Sum-rule bounds on the frontier π polarizability of the trans-stilbene radical cation

The trans-stilbene radical cation, C₁₄H₁₂⁺, has the SMILES C(=C/c1ccccc1)\c1ccccc1 when neutral, whose order numbers its heavy atoms. It is held planar, with these (y, z) in Å and their images under (y, z) → (−y, −z): C1 (−0.47, −0.51), C3 (0.20, 1.91), C4 (1.31, 2.81), C5 (1.12, 4.18), C6 (−0.19, 4.69), C7 (−1.30, 3.83), C8 (−1.12, 2.46). Hydrogens lie on the outer bisectors, with C–H = 1.09 Å. Ĥ is the Coulomb Hamiltonian of 7 of its 13 valence π electrons (88 electrons in all are frozen) in 8 orbitals: π₄² π₅² π₆² π₇¹ of Hartree–Fock (ROHF) in 6-31G, and the lowest 4 of the 7 virtual π combinations closest to the STO-3G space. Its rounded integrals define a finite-basis problem, not the continuum one. Energies are in Eh, with totals counted from E(ROHF) = −536.708 Eh. The spin-averaged Fock levels are π₄ −0.490 (16% each on C3 and C9), π₅ −0.486, π₆ −0.486, π₇ −0.321 (24% each on C1 and C2), π₈ −0.025 (18% each on C1 and C2), π₉ 0.092 (14% each on C12 and C6), π₁₀ 0.094 and π₁₁ 0.095. Percentages are uncertified weights of orbitals on atoms and, below, of vectors in excitations i → a of the ROHF determinant (only the largest are listed).

ψ is the lowest of 1176 ²Au states (in C₂h). An excited state n, at ω above it, has strength s = |⟨n|Z|ψ⟩|², where Z sums the electrons' coordinates. Bound α_zz = 2Σs/ω, and likewise α_yy, in atomic units, from the sums m_k = Σsωᵏ, which are expectation values in ψ, and a sharp floor under ω. Bounds are rounded outwards. Widths are taken from the printed bounds; other table entries, intermediate steps and diagnostics use unrounded values.

Z takes ψ into 1176 excited ²Bg states, as 41% π₄ → π₇, 26% π₇ → π₈ and 9.5% π₆ → π₁₀. The lowest (84% π₅ → π₇) has ω ≥ Δ = 0.101. Both ψ and Δ come from an untimed diagonalization, and are then verified. The sums are m₀ = 23.3158, m₁ = 5.47467, m₂ = 1.75619 and m₃ = 0.735204. Putting every ω at Δ gives Unsöld's α_zz ≤ 2m₀/Δ = 46.632/0.101 ≈ 462. The mean is a₁ = m₁/m₀ = 0.23481, so by convexity α_zz ≥ 46.632/0.23481 ≈ 198. With the variance b₁² = m₂/m₀ − a₁² ≈ 0.020188, the worst case is a 2×2 matrix with elements a₁, b₁ and a* that has one level at Δ. That needs a* = 0.101 + 0.020188/(0.23481 − 0.101) ≈ 0.2519, so α_zz ≤ 46.632/(0.23481 − 0.020188/0.2519) ≈ 302. From m₃ the true element is a₂ ≈ 0.4511, and 46.632/(0.23481 − 0.020188/0.4511) ≈ 245 is a lower bound again. In general the sums through m_2k fix k Lanczos steps, and α_zz = 2m₀/(a₁ − b₁²/(a₂ − b₂²/…)). As the derivatives of 1/ω alternate in sign, this is too low when cut off after a_k (Gauss), and too high when closed by the a* that puts a pole at Δ (Radau):
k | a_k | b_k | a* | α_zz ≥ | ≤ | width/middle
1 | 0.2348 | 0.1421 | 0.2519 | 198 | 302 | 42%
2 | 0.4511 | 0.2631 | 0.4484 | 245 | 280 | 13%
3 | 0.8484 | 0.3341 | 0.3801 | 258 | 270 | 4.5%
4 | 0.7800 | 0.5266 | 0.7944 | 262.5 | 267.6 | 1.9%
5 | 1.200 | 0.6317 | 1.085 | 264.8 | 267.1 | 0.86%
6 | 1.676 | 0.6758 | 0.8738 | 265.89 | 266.80 | 0.34%
7 | 1.584 | 0.6610 | 0.7164 | 266.25 | 266.65 | 0.15%
8 | 1.646 | 0.7234 | 0.6638 | 266.36 | 266.54 | 0.068%
9 | 1.653 | 0.6515 | 0.5301 | 266.396 | 266.460 | 0.024%

The 9 steps take 13 ms. At k = 2, Gauss puts the rounded strengths 18.72 at 0.164 and 4.60 at 0.521, and Radau 9.73 at 0.101, 12.60 at 0.299 and 0.98 at 0.734. The uncertified spectrum's main lines are 7.42 at 0.107 (87% π₄ → π₇), 9.19 at 0.195 (79% π₇ → π₈) and 2.77 at 0.419 (17% π₄² → π₇ π₈). Radau's pole at Δ gives 69% of its bound, but the real level only 0.66% of α_zz. The upper side has 39% of the unrounded slack. The oscillator strengths sum to 2m₁ = 10.9, against 7 active electrons, and Kirkwood's continuum formula 4m₀²/7 = 310.6 is no lower bound here: it exceeds the upper one.

Y takes ψ into 1176 excited ²Bg states, as 27% π₅ → π₉, 24% π₄ → π₁₁ and 23% π₆ → π₈. The lowest (84% π₅ → π₇) has ω ≥ Δ = 0.101. Here m₀ = 7.332, so α_yy ≤ 14.66/0.101 ≈ 146, and then:
k | a_k | b_k | a* | α_yy ≥ | ≤ | width/middle
1 | 0.4163 | 0.1009 | 0.1333 | 35.2 | 43.2 | 20%
2 | 0.3917 | 0.2414 | 0.3266 | 37.5 | 39.8 | 6.0%
3 | 0.6616 | 0.3709 | 0.5115 | 38.31 | 39.17 | 2.2%
4 | 0.8036 | 0.4010 | 0.6514 | 38.69 | 39.03 | 0.87%
5 | 1.000 | 0.5541 | 0.9807 | 38.85 | 39.00 | 0.39%
6 | 1.424 | 0.6418 | 1.031 | 38.933 | 38.985 | 0.13%

By each table's last row, the difference α_zz − α_yy lies in [227.411, 227.527], and its sign is settled at k = 1. At a frequency ν < 0.101, 2/ω becomes 1/(ω − ν) + 1/(ω + ν). At k = 9, the ν² coefficient of α_zz lies in [15004, 15097], and α_zz(ν) in:
ν | k = 1 | k = 2 | k = 9
0.03 | [201, 326] | [253, 300] | [280.90, 281.09]
0.061 | [212, 444] | [281, 394] | [345.3, 347.2]
0.091 | [233, 1361] | [346, 1120] | [663, 759]